The 2pσ level of NB¹¹⁺ at R = 1 bohr

An electron in ℝ³ has H = −½Δ − 7/r_A − 5/r_B in atomic units, with A and B fixed 1 apart. In ξ = r_A+r_B and η = r_B−r_A, 2pσ has axial angular momentum m = 0, no node in ξ and one node in η. We enclose the 2pσ eigenvalue E.

Bounds are rounded outwards (lower ones down, upper ones up). Gaps and percentages come from the printed numbers, unless stated otherwise.

At R = 0 the level is the 2p state of charge 12, at −18. 1sσ and 2pσ never cross, so at large R they end at −49/2 (n = 1 on A) and −25/2 (n = 1 on B), 2pσ with parabolic numbers n₁ = 0, n₂ = 0. The multipole series −25/2 − 7/R estimates −19.50, without proof.

With E = −2p², 2r_Ar_B(H−E) splits into
X = −∂(ξ²−1)∂ + p²(ξ²−1) − 12ξ on ξ > 1 and Y = −∂(1−η²)∂ + p²(1−η²) − 2η on |η| < 1.
Let α be X's lowest eigenvalue, and β Y's second. Both grow with p, and they cancel at the p of 2pσ. So any p and λ with α ≥ λ ≥ −β prove E ≥ −2p², and the reverse inequalities prove the reverse.

For a lower bound take p = 3.17 and λ = −6.65, and put ν = 12/2p = 600/317 and x = 6.34(ξ−1). Expand in Laguerre functions, f = e^(−x/2) Σ cₖLₖ(x). X is the diagonal 12.68(k+1/2) − ν(ν−1) − 12, plus D†D with D = x d/dx + x/2 − 283/317. D†D is a sum of squares that link neighbouring k. Dropping the squares that reach k ≥ 2 can only lower X + 6.65. It leaves a diagonal tail ≥ 24.6 and this form, exact in the proof and rounded here:
−0.6997c₀² + 11.98c₁² + (0.8927c₀ + c₁)².
Gaussian elimination, here and below on the exact form, gives the pivots 0.0973 (c₀), 4.79 (c₁). Each negative one counts an eigenvalue under λ, and with no negative pivot, α ≥ −6.65.

On series Σ (2l+1)uₗPₗ(η) of Legendre polynomials, Y − 6.65 has the form Σ [(2l+1)(l²+l−8.65)uₗ² + 2(l+1)(uₗ−uₗ₊₁)² + 10.0489(l+1)(l+2)(uₗ−uₗ₊₂)²/(2l+3)]. Dropping the squares that reach l ≥ 5 leaves a tail ≥ 21.35 and this symmetric 5×5 band matrix:
l | diagonal | to l+1 | to l+2 | pivot
0 | 0.04927 | −2 | −6.699 | 0.0493
1 | −1.891 | −4 | −12.06 | −83.1
2 | 20.68 | −6 | −17.23 | 26.3
3 | 49.51 | −8 | – | 7.20
4 | 127.4 | – | – | 87.7
With one negative pivot, β ≥ 6.65 and E ≥ −2(3.17)² ≥ −20.10.

For an upper bound keep every square, but set the coefficients with k ≥ 2 or l ≥ 5 to zero, which can only raise α and β. At p = 3.12, λ = −6.7 and ν = 25/13, X + 6.7 gives
−0.8351c₀² + 11.64c₁² + (0.9231c₀ + c₁)² + (−0.07692c₁)²,
which is about −1.0 at (c₀, c₁) = (8, −1), so α < −6.7. Y − 6.7 gives Σ [(2l+1)(l²+l−8.7)uₗ² + 2(l+1)(uₗ−uₗ₊₁)² + 9.7344(l+1)(l+2)(uₗ−uₗ₊₂)²/(2l+3)]:
l | diagonal | to l+1 | to l+2 | pivot
0 | −0.2104 | −2 | −6.490 | −0.210
1 | −2.419 | −4 | −11.68 | 16.6
2 | 19.68 | −6 | −16.69 | 19.3
3 | 70.41 | −8 | – | 0.0413
4 | 162.9 | – | – | −11519
With 2 negative pivots, β < 6.7 and E < −19.46.

Keeping N Laguerre and L Legendre terms, and tuning p, gives these bounds on E. The spreads are the distances between the two bounds on α, and on β, at the true p.
N | L | α spread | β spread | lower | upper | gap/(−E) | time
0 | 0 | – | – | −72.1 | none | – | 8 ms
2 | 3 | 4×10⁻⁵ | 3 | −31.8 | −18.9 | 66% | 10 ms
2 | 5 | 4×10⁻⁵ | 0.1 | −19.91 | −19.62 | 1.5% | 9 ms
2 | 7 | 4×10⁻⁵ | 0.0006 | −19.6364 | −19.6348 | 0.0081% | 7 ms
2 | 9 | 4×10⁻⁵ | 1×10⁻⁶ | −19.634993 | −19.634895 | 0.00050% | 7 ms
3 | 9 | 2×10⁻⁷ | 1×10⁻⁶ | −19.6349117 | −19.6349086 | 1.6×10⁻⁵% | 7 ms
4 | 11 | 3×10⁻⁹ | 7×10⁻¹⁰ | −19.634908824 | −19.634908813 | 5.6×10⁻⁸% | 7 ms
The first row, with no squares, solves 2p + 6/p − 36/p² = 12. With long cuts but one whole group of squares omitted, the bound is −49.3 without p²(1−η²) (151% too low), −30.4 without 2(1−η) (55% too low) and −21.4 without D†D (9.0% too low). The estimate −19.50 was 0.69% too high.

Uncertified, the eigenfunctions of X and Y for 2pσ have ⟨ξ⟩ = 1.184, ⟨ξ²⟩ = 1.435, ⟨η⟩ = −0.751 and ⟨η²⟩ = 0.646. So ⟨1/r_A⟩ = 2(1.184 − 0.751)/(1.435 − 0.646) = 1.10, ⟨1/r_B⟩ = 2(1.184 + 0.751)/(1.435 − 0.646) = 4.90. Their unrounded values give ⟨−½Δ⟩ = 12.6 and, by the virial theorem, dE/dR = 7.1.

Changing B's charge at R = 1, cuts that reach a gap of 0.01% before rounding give:
Z_B | p | N | L | E
0 | 1.8 | 2 | 7 | [−6.1256, −6.1249]
1.25 | 2.0 | 2 | 7 | [−8.0784, −8.0776]
2.5 | 2.3 | 2 | 7 | [−10.632, −10.630]
3.75 | 2.7 | 2 | 7 | [−14.336, −14.335]
5 | 3.1 | 2 | 7 | [−19.637, −19.634]
6.25 | 3.6 | 2 | 8 | [−26.583, −26.582]